H beside a point charge of −0.25 at a separation of 0.6: a short moment bootstrap, with its complete proof

An electron moves around two fixed point charges on the z axis: A, of charge 1, at z = −0.3, and B, of charge −0.25, at z = 0.3. Its distances are a from A and b from B. E is the ground-state energy. In atomic units, without the constant Coulomb energy between A and B,
  H = −∇²/2 + V, with V = 1/(4b) − 1/a.
A large variational calculation gives a computed E, which guides the searches but is not used in the proofs. The task is to bound E from both sides without a basis set, by a proof that can be checked by hand.

The configurations are |a − b| ≤ 0.6 ≤ a + b. Let c = (a² + b² − 0.36)/(2ab), the cosine of the angle between the directions to A and B. The lowest state is unique and has no nodes, so it is a function of a and b. With Δ = ∇²,
  |∇a|² = 1, |∇b|² = 1, ∇a·∇b = c, Δa = 2/a, Δb = 2/b.

Let ψ be the lowest state, ⟨X⟩ the mean of X with weight |ψ|², and g = ∇ ln ψ. For any function f, ⟨f(H − E)⟩ = 0, which after integrating by parts reads
  ⟨f|g|²/2 + f(V − E) − Δf/4⟩ = 0.
For any vector field Y, integrating by parts gives
  ⟨Y·g + div Y/2⟩ = 0,
where div(h∇v) = ∇h·∇v + hΔv. Here Y and ∇f must stay bounded near the charges, have no jumps, and grow at most like a power, so that no boundary term is left. The bootstrap keeps a few of these identities, forgets that they come from a wave function, and allows any probability distribution of the configuration and of g that satisfies them. The bound is the lowest energy of any allowed distribution. An identity that this distribution already satisfies can't improve it alone. One that it violates may not either, if other distributions tie with it. To prove a bound, add the identities with multipliers, so that f and Y become sums. Completing the square in g gives
  ⟨f(V − E) − Δf/4 + div Y/2 − |Y|²/(2f)⟩ ≤ 0, provided that f ≥ 0.
So if the function in these brackets is nowhere negative with E₀ in place of E, then (E − E₀)⟨f⟩ ≥ 0, and E ≥ E₀. “Proved” means that this was verified rigorously for all configurations by Bernstein subdivision. Proved bounds are rounded outwards, the window comes from the printed bounds, and its percentage is rounded up. Limits are for ε → 0⁺, and a vanishing probability can still add to a mean that is large there. The distributions are rounded, so they meet even the kept identities only to within about 3% of their terms.

Each round scans a list of 18 simple identities for single additions, taking each f with its matching Y. It also looks for groups, by adding all the identities up to some degree and, if they gain, dropping the least useful in turn. It sets aside additions that gain too little, are numerically doubtful, or would make more than 9 identities in all. Of the rest it keeps the one with the largest estimate of ln(old gap/new gap)/(n + 1), even if another has a better bound. Here n is the number of identities added, and the gap is to the computed E. Any other additions shown are picked afterwards, and only if their bounds are worse and don't nearly tie. The tests on the distributions also come afterwards, and play no part in the choice.

Start with (1), (2) and (3):
  (1) f = 1: ⟨|g|²⟩/2 + ⟨1/b⟩/4 − ⟨1/a⟩ − E = 0.
  (2) Y = ∇a: ⟨∇a·g⟩ + ⟨1/a⟩ = 0.
  (3) Y = ∇b: ⟨∇b·g⟩ + ⟨1/b⟩ = 0.
With f = 1 and Y = 1.02∇a − 0.16∇b, E ≥ −0.372 is proved.
The allowed distribution with the lowest energy is about this one (computed), which no wave function has:
  probability 0.81 at a = 1/ε, b = 1/ε + 0.6 (far away, on the axis, on the side of A), with g = −1.02∇a + 0.16∇b
  probability 0.19 at a = 0.205, b = 0.395 (between A and B, on the side of A), with g = −1.02∇a + 0.16∇b

Round 1. Some of the candidate identities, tested on this distribution with E = −0.372:
  (4) f = b: ⟨b|g|²⟩/2 − ⟨1/b⟩/2 + 1/4 − ⟨b/a⟩ − E⟨b⟩ = 0.
    Here the left side tends to +∞.
  (5) f = a²: ⟨a²|g|²⟩/2 − 3/2 + ⟨a²/b⟩/4 − ⟨a⟩ − E⟨a²⟩ = 0.
    Here the left side tends to +∞.
  (6) Y = a²∇a: ⟨a²∇a·g⟩ + 2⟨a⟩ = 0.
    Here the left side tends to −∞.
  (7) Y = a²∇b: ⟨a²∇b·g⟩ + ⟨a²/b⟩ + ⟨ac⟩ = 0.
    Here the left side tends to −∞.
  (8) f = b²: ⟨b²|g|²⟩/2 − 3/2 − ⟨b²/a⟩ + ⟨b⟩/4 − E⟨b²⟩ = 0.
    Here the left side tends to +∞.
  (9) Y = b²∇a: ⟨b²∇a·g⟩ + ⟨b²/a⟩ + ⟨bc⟩ = 0.
    Here the left side tends to −∞.
  (10) Y = b²∇b: ⟨b²∇b·g⟩ + 2⟨b⟩ = 0.
    Here the left side tends to −∞.
Adding identities to those kept so far would give (computed):
  (4): E ≥ −0.323
  (5), (6) and (7): E ≥ −0.325
  (8), (9) and (10): E ≥ −0.325
Keep (4). The optimum is near f = 1 + 0.0398b and Y = 1.05∇a − 0.15∇b.
The search goes on, and adds identities in one more round. A short proof is then sought for each round in turn, from the last back, and this is the latest round that gives one. The best bound proved along the way, by Bernstein subdivision, is E ≥ −0.3148, with f = 1 − 0.06a + 0.08b and Y = 1.018∇a + (−0.154 − 0.05a + 0.043b)∇b.

No short proof is found for E₀ = −0.325, so settle for E₀ = −0.33. Try larger and larger scales for the multipliers, rounding them to whole numbers one at a time and optimizing the rest again. The shortest proof found has f = 30 + b and Y = 31∇a − 4∇b. Then
  Δf = 2/b
  div Y = 62/a − 8/b
  |Y|² = 977 − 248c
  U = f(V − E₀) − Δf/4 + div Y/2 = 1/a + 3/b + 10.15 − b/a + 0.33b
No term of f is negative, so it remains to show that 2fU ≥ |Y|². Multiply by D = 50ab, which is positive:
  2DU = 300a + 100b + 1015ab − 100b² + 33ab²
  D|Y|² = 2232 − 6200a² + 48850ab − 6200b²
  N = D(2fU − |Y|²) = −2232 + 9000a + 3000b + 6200a² − 18100ab + 3300b² + 2005ab² − 100b³ + 33ab³
Put a = 3/5 − 3v/5 + w and b = 3v/5 + w, with 0 ≤ v ≤ 1 and w ≥ 0. Then
  625N = 3375000 − 9112500v + 5362500w + 6480675v² − 1272750vw − 4623125w² − 281502v³ − 505260v²w + 661650vw² + 1203000w³ − 2673v⁴ − 8910v³w + 24750vw³ + 20625w⁴
    = 320000(3 − 4v)² + 1000(5 − 3w)²(60w + 5v³ + 2v³w) + 540000w(2 − w)² + 250w(1 − v)(2 − w)²(800 + 77w) + (1 − v)(518050w + 673v³) + 120(1 − v²)(25 + 3203w + 250w² + 150vw³) + 5(1 − v)³(98235 + 8200v + 2600v² + 9060vw + 5262w² + 3000v²w + 3516vw² + 762v²w²) + 825 + 25v + 90w + 150v² + 3565w² + 190v³w + 129750vw³ + 1375w⁴ + 13000v⁵ + 300v⁴w + 19250vw⁴ + 15000v⁵w + 6150v⁴w² + 3810v⁵w²
In the final forms, every term is a product of squares and of factors that are nonnegative in the allowed ranges, so N ≥ 0 everywhere, and E ≥ −0.33.

For an upper bound, try ψ = P exp(−S), with S = α(a + b) and P a polynomial. With the parameters optimized (computed), a constant polynomial gives −0.2691. Add up to three more terms, one at a time, for as long as each closes at least 5% of the gap to the computed E and leaves the working short.
For the first of them, 13 candidates are tried. The best, and a few of those that do clearly worse, would give:
  a³: −0.2692
  b²: −0.2894
  b: −0.2852
  a⁴: −0.2691
  b⁴: −0.2691
Keep b².
The other 12 are tried for the next term, and are listed in the same way:
  (a − b)³: −0.2937
  a²: −0.2959
  a³: −0.2904
Keep a².
The other 11 are tried for the next term, and are listed in the same way:
  b: −0.2998
  ab: −0.2960
  b³: −0.2960
  (a − b)³: −0.2973
  (a − b)²: −0.2960
Keep b.

Take S = 3(a + b)/5 and P = 7 + 3b² − 2a² + 3b. By the variational principle E ≤ ⟨WP² + |∇P|²/2⟩/⟨P²⟩, where ⟨X⟩ is now the mean of X with weight exp(−2S). Here
  W = V + ΔS/2 − |∇S|²/2 = −2/(5a) + 17/(20b) − 9(1 + c)/25
  P² = 49 + 42b − 28a² + 51b² − 12a²b + 18b³ + 4a⁴ − 12a²b² + 9b⁴
  |∇P|²/2 = 9/2 + 18b + 8a² − 12ac + 18b² − 24abc
Put a = 0.3(λ + μ) and b = 0.3(λ − μ). The volume element is proportional to λ² − μ², with μ from −1 to 1 and λ from 1 to ∞. Every integrand is then a polynomial times exp(−kλ), and the integrals Aₙ of λⁿ exp(−kλ) obey Aₙ = A₀ + nAₙ₋₁/k.
With the exact means, ⟨P²⟩ ≈ 205.18 and ⟨WP² + |∇P|²/2⟩ ≈ −61.492, which proves E ≤ −0.2996.

Together, −0.33 ≤ E ≤ −0.2996, a window of 0.0304. The continuum starts at 0, so the state is bound, and the window is at most 11% of its binding energy.